Bounds from closed walks for the attractive Hubbard model on a chain with hexagons and five sites per cell at n = 1

Spin-½ electrons move on an infinite one-dimensional lattice with sites A, B, C, D and E in each cell. Each cell's bonds, with the far end's cell offset in brackets, are of four types:
  α: A–B, E–B(1)
  β: A–E
  γ: B–D
  δ: C–E, A–C(1)
Coordination numbers are 3 for A, B and E, 2 for C, and 1 for D.

  H = −Σ_bonds t T_ij + Σ_sites U d_i,

with T_ij = Σ_σ (c†_iσ c_jσ + h.c.), n_i = n_i↑ + n_i↓ and d_i = n_i↑ n_i↓. Here t = 1 and U = −1. There is n = 1 electron per site, and e is the ground-state energy per site. What do closed walks prove about e and ⟨d⟩?

Bounds are rounded outwards (lower ones down, upper ones up). Gaps come from the printed bounds, as does the percentage after “at least”, which is rounded down.

The Langer–Mattis bound. The lattice is bipartite, so averaging over particle–hole conjugation makes every ⟨n_iσ⟩ = ½. Then b_iσ = (2n_i,−σ − 1)c_iσ has {b, b†} = 1 and ⟨{c, b†}⟩ = 0, so c and b obey Pauli's principle as two orbitals would. Since d = (c†b + b†c)/4 + n_σ/2, H is quadratic in them apart from U/4 per site, and a level ε of the hopping matrix gives the block [[ε, −0.125], [−0.125, 0]] for each spin. Filling the negative levels gives
  e ≥ −0.25 − avg √(ε² + 0.0625),
where avg is the mean over that matrix's spectrum. The Fermi sea in a staggered potential ±Δ, averaged over its sign, has ⟨d_i⟩ = ¼ + m_i², m_i being its staggered shift of ⟨n_i↑⟩. With |U|m² ≥ 2Δm − Δ²/|U|,
  e ≤ −0.25 + Δ² − avg √(ε² + Δ²).

At wave number k the levels solve ε⁵ − 6ε³ + (4 cos k)ε² + (5 − 2 cos 2k)ε − 2 cos k = 0. Let w count the walks of j steps to each site. Then Σw², averaged over the start, is M_2j = avg ε^2j.
  From A (and likewise E), by j:
    1: 1 on B, E, C(1). Σw² = 3.
    2: 3 on A; 1 on E(−1), C, D, B(1), E(1). Σw² = 14.
    3: 5 on B, E; 4 on C(1); 2 on A(−1), A(1); 1 on C(−1), D(1), B(2). Σw² = 77.
    4: 14 on A; 8 on E(−1), B(1); 7 on C, E(1); 5 on D; 2 on B(−1), C(2); 1 on A(−2), A(2), D(2). Σw² = 458.
    5: 29 on E; 27 on B; 21 on C(1); 17 on A(−1), A(1); 9 on C(−1), B(2); 8 on D(1); 3 on E(−2), E(2); 2 on D(−1); 1 on B(−2), C(3). Σw² = 2839.
  From B, by j:
    1: 1 on E(−1), A, D. Σw² = 3.
    2: 3 on B; 1 on A(−1), C(−1), E, C(1). Σw² = 13.
    3: 5 on E(−1), A; 3 on D; 2 on C; 1 on A(−2), B(−1), B(1), E(1). Σw² = 67.
    4: 13 on B; 8 on A(−1), E; 6 on C(−1), C(1); 2 on E(−2), A(1); 1 on B(−2), D(−1), D(1), B(2). Σw² = 381.
    5: 27 on E(−1), A; 16 on C; 13 on D; 11 on B(−1), B(1); 9 on A(−2), E(1); 2 on C(−2), C(2); 1 on E(−3), D(−2), A(2), D(2). Σw² = 2299.
  From C, by j:
    1: 1 on A(−1), E. Σw² = 2.
    2: 2 on C; 1 on B(−1), E(−1), A, B(1). Σw² = 8.
    3: 4 on A(−1), E; 2 on B; 1 on E(−2), C(−1), D(−1), A(1), C(1), D(1). Σw² = 42.
    4: 8 on C; 7 on E(−1), A; 6 on B(−1), B(1); 2 on A(−2), D, E(1); 1 on C(−2), C(2). Σw² = 248.
    5: 21 on A(−1), E; 16 on B; 9 on E(−2), C(−1), A(1), C(1); 6 on D(−1), D(1); 2 on B(−2), B(2); 1 on A(−3), E(2). Σw² = 1544.
  From D, by j:
    1: 1 on B. Σw² = 1.
    2: 1 on E(−1), A, D. Σw² = 3.
    3: 3 on B; 1 on A(−1), C(−1), E, C(1). Σw² = 13.
    4: 5 on E(−1), A; 3 on D; 2 on C; 1 on A(−2), B(−1), B(1), E(1). Σw² = 67.
    5: 13 on B; 8 on A(−1), E; 6 on C(−1), C(1); 2 on E(−2), A(1); 1 on B(−2), D(−1), D(1), B(2). Σw² = 381.
    6: 27 on E(−1), A; 16 on C; 13 on D; 11 on B(−1), B(1); 9 on A(−2), E(1); 2 on C(−2), C(2); 1 on E(−3), D(−2), A(2), D(2). Σw² = 2299.
Carried on to j = 6, this gives M_2 = (2 × 3 + 3 + 2 + 1)/5 = 2.4, M_4 = (2 × 14 + 13 + 8 + 3)/5 = 10.4, M_6 = (2 × 77 + 67 + 42 + 13)/5 = 55.2, M_8 = (2 × 458 + 381 + 248 + 67)/5 = 322.4, M_10 = 1980.4 and M_12 = 12524.

In x = ε², the square root has negative even derivatives and positive odd ones. So Gauss's quadrature overestimates its mean, and Radau's, with an extra node at x = 0, underestimates it.
  One Gauss node, at M_2: e ≥ −0.25 − √(2.4 + 0.0625) ≥ −1.8193.
  One Radau node, at M_4/M_2 = 13/3 with weight M_2²/M_4 = 36/65, and Δ = 0.26: −0.25 + 0.0676 − (29/65) × 0.26 − (36/65)√(13/3 + 0.0676) gives e ≤ −1.4602.
More nodes are zeros of the orthogonal polynomials P_(j+1) = εP_j − a_j P_(j−1), with a_j = 2.4, 29/15, 190/87, 933/551, 38135/23636, ≈1.7106. Numbers marked ≈ are rounded from exact fractions, which the later steps use. Each sum is of weight × square root, and its bound is certified from unrounded values.
  Gauss, to M_6: 29x² − 189x + 152 = 0 at 0.93974 and 5.57751; 0.68514 × 1.00112 + 0.31486 × 2.37487 ≈ 1.43366, so e ≥ −1.6837.
  Radau, to M_8, Δ = 0.17: 19x² − 156x + 239 = 0 at 2.03784 and 6.17269; 0.26025 × 0.17000 + 0.52390 × 1.43762 + 0.21585 × 2.49030 ≈ 1.33494, so e ≤ −1.5560.
  Gauss, to M_10: 1244x³ − 12221x² + 28729x − 10520 = 0 at 0.44748, 2.93287 and 6.44360; 0.45594 × 0.71413 + 0.37307 × 1.73071 + 0.17099 × 2.55071 ≈ 1.40742, so e ≥ −1.6575.
  Radau, to M_12, Δ = 0.13: 5260x³ − 60672x² + 195353x − 157667 = 0 at 1.22126, 3.72588 and 6.58746; 0.18683 × 0.13000 + 0.41714 × 1.11273 + 0.25100 × 1.93463 + 0.14503 × 2.56989 ≈ 1.34676, so e ≤ −1.5798.
Walks of 16 steps give −1.6493 ≤ e ≤ −1.5885, and of 24 steps give −1.6439 ≤ e ≤ −1.5952, and of 32 steps give −1.6426 ≤ e ≤ −1.5978, in <0.1 s. By Radau's rule the lower formula is at most −1.6416.

Anderson's bound instead spreads one cell of H − μN over equivalent terms of an operator h on the sites A0 C0 E0 A1 B1 D1 (I) and A0 B0 D0 E0 C1 E1 (II), numbered from 1, and takes its lowest level over all particle numbers. Sites are named by position, so B1 is site B of cell 1. The best weights, at μ = −0.5, round to
  h on I = −0.92 T_35 − 0.56 T_45 − 0.4 T_13 − 0.99 T_56 − 0.52 T_23 − 0.88 d_3 + 0.1 d_4 − 0.95 d_5 − 1.02 d_6 + 0.44 n_3 − 0.05 n_4 + 0.48 n_5 + 0.51 n_6.
  h on II = −0.52 T_12 − 0.6 T_14 − 0.01 T_23 − 1.13 T_15 − 0.35 T_56 − 1.09 d_1 − 0.09 d_4 − 0.04 d_6 − 0.05 d_2 − d_5 + 0.02 d_3 + 0.55 n_1 + 0.04 n_4 + 0.02 n_6 + 0.02 n_2 + 0.5 n_5 − 0.01 n_3.
With 0, 1, 2, … electrons the lowest levels are about 0.00, −1.13, −2.54, −2.94, −3.400, −3.400, −3.400, −3.400, −3.400, −2.94, −2.54, −1.12, 0.01 on I; 0.00, −0.99, −2.35, −2.50, −2.695, −2.707, −2.713, −2.717, −2.705, −2.52, −2.37, −1.01, −0.01 on II. The proved minima give e ≥ [−3.4000 − 2.7166 − 0.5 × 5]/5 ≥ −1.7234. A separate certificate, not shown, has less rounded coefficients, and its own minima over all particle numbers give −1.7223.
Below, U varies, and the best bounds' gap is relative to U/2 minus the upper bound.
U | Langer–Mattis | cluster | upper bound | gap
−0.25 | −1.4204 | −1.5162 | −1.4075 | 1.0%
−0.5 | −1.4904 | −1.5825 | −1.4707 | 1.6%
−1 | −1.6426 | −1.7223 | −1.5978 | 4.1%
−2 | −1.9824 | −2.0295 | −1.8620 | 14%
−4 | −2.7540 | −2.7389 | −2.5396 | 37%
The cluster is better at U = −4. At large |U| the two formulas tend to U/2 − 4.8/|U| and U/2 − 2.4/|U|.

At U = −1, a matrix-product state of bond dimension 100 improves the upper bound to −1.6161, so at least 40% of the gap between the two 32-step bounds lies on the upper side. Thus −1.6426 ≤ e ≤ −1.6161. The lower bound comes from walks of 32 steps, by a separate certificate that is not shown. Since e is concave in U with slope ⟨d⟩, the chord to U = −0.25 gives ⟨d⟩ ≥ (−1.4204 + 1.6161)/0.75 ≥ 0.260, and that to U = −2 gives ⟨d⟩ ≤ (−1.6161 + 1.9824)/1 ≤ 0.367. Uncertified, the 32-step lower bound's slope is 0.318, and the best trial state has 0.288.